The Jordan–Wigner solution of an XY model with three-spin terms on an open chain of four sites

Each site has a spin ½ with Pauli matrices X, Y, Z, and a string is a product of these. Enclose the lowest eigenvalue E₀ of
  (a) H = −X₁X₂ − X₂X₃ − X₃X₄ − 3Y₁Y₂ − 2Y₂Y₃ − 3Y₃Y₄ − X₁Z₂X₃ − X₂Z₃X₄
  (b) H = −3X₁X₂ − 3X₂X₃ − 3X₃X₄ − Y₁Y₂ − 3Y₂Y₃ − Y₃Y₄ − 3X₁Z₂X₃ − 3X₂Z₃X₄
  (c) H = −X₁X₂ − X₂X₃ − X₃X₄ + 2Y₁Y₂ − Y₂Y₃ + 2Y₃Y₄ − 3X₁Z₂X₃ − 3X₂Z₃X₄
  (d) H = X₁X₂ + X₂X₃ + X₃X₄ + Y₁Y₂ + Y₂Y₃ + Y₃Y₄ − 2X₁Z₂X₃ − 2X₂Z₃X₄

Bounds, including intermediate ones, are rounded outwards (lower ones down, upper ones up). Percentages come from the rounded numbers as printed.

(a) Let aⱼ = Z₁⋯Zⱼ₋₁Xⱼ and bⱼ = Z₁⋯Zⱼ₋₁Yⱼ, which all anticommute and square to 1. Then X₁X₂ = ia₂b₁, X₂X₃ = ia₃b₂, X₃X₄ = ia₄b₃, Y₁Y₂ = ia₁b₂, Y₂Y₃ = ia₂b₃, Y₃Y₄ = ia₃b₄, X₁Z₂X₃ = ia₃b₁, X₂Z₃X₄ = ia₄b₂. So H = Σ Mⱼₖ iaⱼbₖ. Rotating the a's and the b's separately makes M diagonal, so the levels are Σ ±ε over its singular values ε.

Here M = [[0, −3, 0, 0], [−1, 0, −2, 0], [−1, −1, 0, −3], [0, −1, −1, 0]] and MMᵀ = [[9, 0, 3, 3], [0, 5, 1, 2], [3, 1, 11, 1], [3, 2, 1, 2]], with characteristic polynomial x⁴ − 27x³ + 225x² − 603x + 81. Its roots x = ε² give
  0.37 < ε < 0.38, where it goes from about 2.6 to −1.5
  2.36 < ε < 2.37, where it goes from about −0.43 to 3.3
  2.71 < ε < 2.72, where it goes from about 2.2 to −2.5
  3.73 < ε < 3.74, where it goes from about −0.41 to 57
The lowest level is at least −0.38 − 2.37 − 2.72 − 3.74 = −9.21 and at most −9.170.

So −9.210 ≤ E₀ ≤ −9.170, and the gap 2ε to the next level is at least 0.74. The term-by-term bound, −13, is 41% deeper than this lower bound.

(b) Here M = [[0, −1, 0, 0], [−3, 0, −3, 0], [−3, −3, 0, −1], [0, −3, −3, 0]] and MMᵀ = [[1, 0, 3, 3], [0, 18, 9, 9], [3, 9, 19, 9], [3, 9, 9, 18]], with characteristic polynomial x⁴ − 56x³ + 802x² − 3429x + 81. Its roots x = ε² give
  0.15 < ε < 0.16, where it goes from about 4.3 to −6.3
  3.05 < ε < 3.06, where it goes from about −6.8 to 3.0
  3.15 < ε < 3.16, where it goes from about 4.0 to −6.3
  6.05 < ε < 6.06, where it goes from about −2169 to 1063
The lowest level is at least −0.16 − 3.06 − 3.16 − 6.06 = −12.44 and at most −12.400.

So −12.440 ≤ E₀ ≤ −12.400, and the gap 2ε to the next level is at least 0.3. The term-by-term bound, −20, is 61% deeper than this lower bound.

(c) Here M = [[0, 2, 0, 0], [−1, 0, −1, 0], [−3, −1, 0, 2], [0, −3, −1, 0]] and MMᵀ = [[4, 0, −2, −6], [0, 2, 3, 1], [−2, 3, 14, 3], [−6, 1, 3, 10]], with characteristic polynomial x⁴ − 30x³ + 233x² − 300x + 16 = (x² − 18x + 1)(x² − 12x + 16). Its roots x = ε² give
  ε² = 9 − 4√5, so 0.236 < ε < 0.237
  ε² = 9 + 4√5, so 4.236 < ε < 4.237
  ε² = 6 − 2√5, so 1.236 < ε < 1.237
  ε² = 6 + 2√5, so 3.236 < ε < 3.237
The lowest level is at least −0.237 − 1.237 − 3.237 − 4.237 = −8.948 and at most −8.944.

So −8.948 ≤ E₀ ≤ −8.944, and the gap 2ε to the next level is at least 0.472. The term-by-term bound, −14, is 56% deeper than this lower bound.

(d) Here M = [[0, 1, 0, 0], [1, 0, 1, 0], [−2, 1, 0, 1], [0, −2, 1, 0]] and MMᵀ = [[1, 0, 1, −2], [0, 2, −2, 1], [1, −2, 6, −2], [−2, 1, −2, 5]], with characteristic polynomial x⁴ − 14x³ + 51x² − 46x + 1. Its roots x = ε² give
  0.14 < ε < 0.15, where it goes from about 0.12 to −0.0093
  1.14 < ε < 1.15, where it goes from about −0.52 to 0.040
  1.96 < ε < 1.97, where it goes from about 1.0 to −0.87
  2.96 < ε < 2.97, where it goes from about −10 to 8.8
The lowest level is at least −0.15 − 1.15 − 1.97 − 2.97 = −6.24 and at most −6.200.

So −6.240 ≤ E₀ ≤ −6.200, and the gap 2ε to the next level is at least 0.28. The term-by-term bound, −10, is 60% deeper than this lower bound.